Stretching zero-point energy of hydroxyacetone

Consider the 6 bonds to hydrogen of hydroxyacetone (SMILES CC(=O)CO), with the dihedrals C–C–O–H near 5° and O–C–C–O near 5°, leaving out all other motion: 1 is O–H (0.975 Å, a = 2.42 Å⁻¹); 2 is C–H (1.111 Å, a = 1.98 Å⁻¹); 3 is C–H (1.113 Å, a = 1.99 Å⁻¹); 4 is C–H (1.098 Å, a = 1.92 Å⁻¹); 5 is C–H (1.104 Å, a = 1.93 Å⁻¹); 6 is C–H (1.101 Å, a = 1.93 Å⁻¹). With Δrᵢ a bond's extension and aᵢ its Morse parameter, let xᵢ = aᵢΔrᵢ ∈ ℝ, pᵢ = −i∂/∂xᵢ and yᵢ = 1 − exp(−xᵢ). Wilson's kinetic matrix and B3LYP/def2-SVP force constants, rounded and without couplings under 0.4%, give symmetric matrices g and f. In cm⁻¹, H = p·gp + y·fy, with

p·gp = 104p₁² + 71.1p₂² + 71.8p₃² + 66.8p₄² + 67.5(p₅² + p₆²) − 3p₂p₃ − 3.3p₄p₅ − 3.6p₄p₆ − 3.1p₅p₆,
y·fy = 32400y₁² + 31600y₂² + 30800y₃² + 37100y₄² + 35400y₅² + 35900y₆² − 290y₁y₂ − 300y₁y₃ + 1000y₂y₃ + 310y₅y₆.

Bound its lowest eigenvalue E. All claims are about this model, not about experiment.

Bounds, including any figure marked "at least", are rounded outwards (lower ones down, upper ones up); within lower bounds, ε and d·η/2 are rounded up, and the bonds' energies down. The percentages below come from the printed numbers.

Uncoupled, each bond would be a Morse oscillator with energy √(gᵢᵢfᵢᵢ) − gᵢᵢ/4, in all 1809.6470 + 1481.1446 + 1469.1411 + 1557.5554 + 1528.9258 + 1539.8042 = 9386.2181. Since |2gᵢⱼpᵢpⱼ| ≤ ε(gᵢᵢpᵢ² + gⱼⱼpⱼ²) for ε = |gᵢⱼ|/√(gᵢᵢgⱼⱼ), and likewise for f, paying for the cross terms leaves the shares (1, 0.979, 0.979, 0.948, 0.952, 0.95) of the gᵢᵢ and (0.99, 0.978, 0.978, 1, 0.995, 0.995) of the fᵢᵢ. So E ≥ 1800.44 + 1449.29 + 1437.54 + 1516.94 + 1488.4 + 1497.43 = 9190.04, and with one quantum in bond 3 the next level is at least 11959.69.

Completing a square with any vector field F(x) gives p·gp ≥ div F − F·g⁻¹F. Take F = N(y − η) for a matrix N with diagonal d, so that div F = Σdᵢ(1 − yᵢ), and put η = f⁻¹d/2. What remains is a quadratic form, and

E ≥ tr N − d·η/2 whenever f − Nᵀg⁻¹N ⪰ 0.

For N = diag(1828, 1491.2, 1479.2, 1533.6, 1511.6, 1520.7) that matrix has the pivots 269, 233, 3.50, 1840, 1100, 0.749, and E ≥ 9364.3 − 108.93. The choice N = √(gf) makes the matrix vanish. Its trace is half the sum of the harmonic frequencies 2971.4, 2999.4, 3041.2, 3130.7, 3180.0, 3671.4, which before their rounding is at least 9497.048. It has d = (1835.64, 1498.66, 1486.83, 1574.00, 1545.53, 1556.39) and η = (0.0285, 0.0235, 0.0239, 0.0212, 0.0217, 0.0216), whose unrounded values give d·η/2 ≤ 111.832.

From above, take the product of exp(−bᵢ(1 − mᵢ)xᵢ + bᵢyᵢ), with b = (17.65, 21.08, 20.71, 23.57, 22.9, 23.06) and means ⟨y⟩ = m = (0.0285, 0.0235, 0.0239, 0.0212, 0.0217, 0.0216). Its energy is 4637.26 (kinetic) + 4637.51 (variances) + 111.76 (m·fm). Ritz's method multiplies it by polynomials in y. Each distance below is to the best opposite bound, 9385.226865 or 9385.226867, relative to the anharmonic correction 111.832.

method | bound | distance | time
N diagonal | ≥ 9255.37 | 116% | 30 ms
N on bonds that meet (14 entries) | ≥ 9374.7 | 9.4% | 30 ms
N full (36 entries) | ≥ 9385.216 | 0.0097% | 10 ms
degree 0 (1 function) | ≤ 9386.6 | 1.2% | 30 ms
degree 2 (28 functions) | ≤ 9385.248 | 0.019% | 40 ms
degree 4 (210 functions) | ≤ 9385.226897 | 2.9×10⁻⁵% | 50 ms
degree 6 (924 functions) | ≤ 9385.226867 | 1.8×10⁻⁶% | 60 ms

Temple's inequality, with the variance 0.002106 at degree 6 and the next level's bound 11959.69, gives E ≥ 9385.226865. That beats the full N. So 9385.226865 ≤ E ≤ 9385.226867 for hydroxyacetone, and the uncoupled value is too high by at least 0.99.

Forcing some entries of N to zero, and maximizing its trace again, shows what the 5 kinds of pair with the largest |NᵢⱼNⱼᵢ| are worth; the loss is the fall in the lower bound. Couplings are relative to the geometric mean of the diagonal, and the correlation of the y's is the Ritz state's.

pairs | bonds | in g | in f | correlation | loss
(4,6) | C–H, C–H | −0.027 | 0 | −0.013 | 41
(4,5) | C–H, C–H | −0.025 | 0 | −0.012 | 38
(5,6) | C–H, C–H | −0.023 | 0.004 | −0.014 | 28
(1,3) | O–H, C–H | 0 | −0.005 | 0.002 | 7.4
(2,3) | C–H, C–H | −0.021 | 0.016 | −0.018 | 7.2

For other masses, recalculate the full N, and the Ritz value at degree 6 with b and m adapted to the new g. A deuteron on bond 1 makes g₁₁ = 55.06 and 8897.558 ≤ E ≤ 8897.569. A deuteron on bond 2 makes g₂₂ = 38.34 and 8994.973 ≤ E ≤ 8994.985. A deuteron on bond 3 makes g₃₃ = 38.71 and 8998.096 ≤ E ≤ 8998.108. A deuteron on bond 4 makes g₄₄ = 35.99 and 8973.886 ≤ E ≤ 8973.898. A deuteron on bond 5 makes g₅₅ = 36.37 and 8981.574 ≤ E ≤ 8981.586. A deuteron on bond 6 makes g₆₆ = 36.37 and 8978.654 ≤ E ≤ 8978.667. In this model deuterium therefore prefers bond 1 (O–H), by at least 76 cm⁻¹.

Gaps and ratios use the printed bounds unless stated. Intermediate decimals and uncertified values are each rounded from full precision. The final lower bound is from Temple's inequality.